Making a bootstrap see the offset charge of a Cooper-pair box with Josephson energy −2 cos φ + 0.5 cos 2φ − cos 3φ

An island has H = 4(n − g)² + V in units of e²/2C, with V = −2 cos φ + 0.5 cos 2φ − cos 3φ and offset charge g = 0.4. The phase has period 2π, and n = −i d/dφ counts Cooper pairs, with no cut-off. Bound the ground energy E₀.

Bounds, including those on the charging energy, ε and the shift, are rounded outwards (lower ones down, upper ones up). Gaps and percentages come from the printed numbers.

The charging energy is 4n² − 3.2n + 0.64. With u = exp(iφ), n − g has the same commutators as n, so squares alone can't prove more than the ground energy at g = 0. But charges are integers, which makes P = n(n − 1) nonnegative.

Subtracting
  2n(n − 1)
leaves the charging energy 2n² − 1.2n + 0.64, which is at least 0.46 for all real n. Its offset can only raise the energy, so E₀ ≥ 0.46 + min ε, where ε is the local energy of any exp F under 2n² + V. Take
  F = 0.65 cos φ − 0.04 cos 2φ + 0.04 cos 3φ
  ∂F = −0.65 sin φ + 0.08 sin 2φ − 0.12 sin 3φ
  ε = −0.4433 − 0.5768 cos φ + 0.4465 cos 2φ − 0.384 cos 3φ + 0.1624 cos 4φ − 0.0192 cos 5φ + 0.0144 cos 6φ
A sum of squares proves ε ≥ −0.87, so E₀ ≥ −0.41. On the charge states −1, 0, 1, 2,
  H = [7.84, −1, 0.25, −0.5; −1, 0.64, −1, 0.25; 0.25, −1, 1.44, −1; −0.5, 0.25, −1, 10.24],
and the vector (0.11, 1, 0.66, 0.04) gives E₀ ≤ −0.1120.

Level L imposes ⟨O†O⟩ ≥ 0 on products of up to L of V's exponentials, or up to L − 1 and one charge, and ⟨O†PO⟩ ≥ 0 on products of up to L − 1. The duals are checked exactly. The gap is the distance to the best upper bound, relative to the shift E₀(g) − E₀(0) ≈ 0.317.

L | free moments | lower bound without P | with P | gap | seconds
1 | 11 | −0.54 | −0.36 | 0.75 | 0.02
2 | 29 | −0.43891 | −0.12268 | 0.0023 | 0.06
3 | 47 | −0.43876890 | −0.12196512 | 8.2×10⁻⁷ | 0.2

A trial state with |n| ≤ 30 gives E₀ ≤ −0.12196486. At g = 0, the last bound without P and a similar trial state put E₀(0) in [−0.43876890, −0.43876879], so the shift lies in [0.31680367, 0.31680404]. At level 2 the heaviest term with P is about 2.5 O†PO, with O ≈ 1 − 0.1u − 0.1u⁻¹, rounded to tenths and without any smaller terms.

kept at level 2 (selected cases) | lower bound | part of the full gain
no P | −0.4390 | 0%
only ⟨P⟩ ≥ 0 | −0.2551 | 58.1%
everything | −0.1227 | 100%

The last optimum without P has ⟨n⟩ = g and ⟨n(n − 1)⟩ = −0.15, which no integer charge allows.

As the offset varies:

g | E₀, from level 2 and a trial state
0.1 | [−0.41252, −0.41210]
0.2 | [−0.33716, −0.33653]
0.3 | [−0.22896, −0.22799]
0.5 | [−0.07538, −0.07511]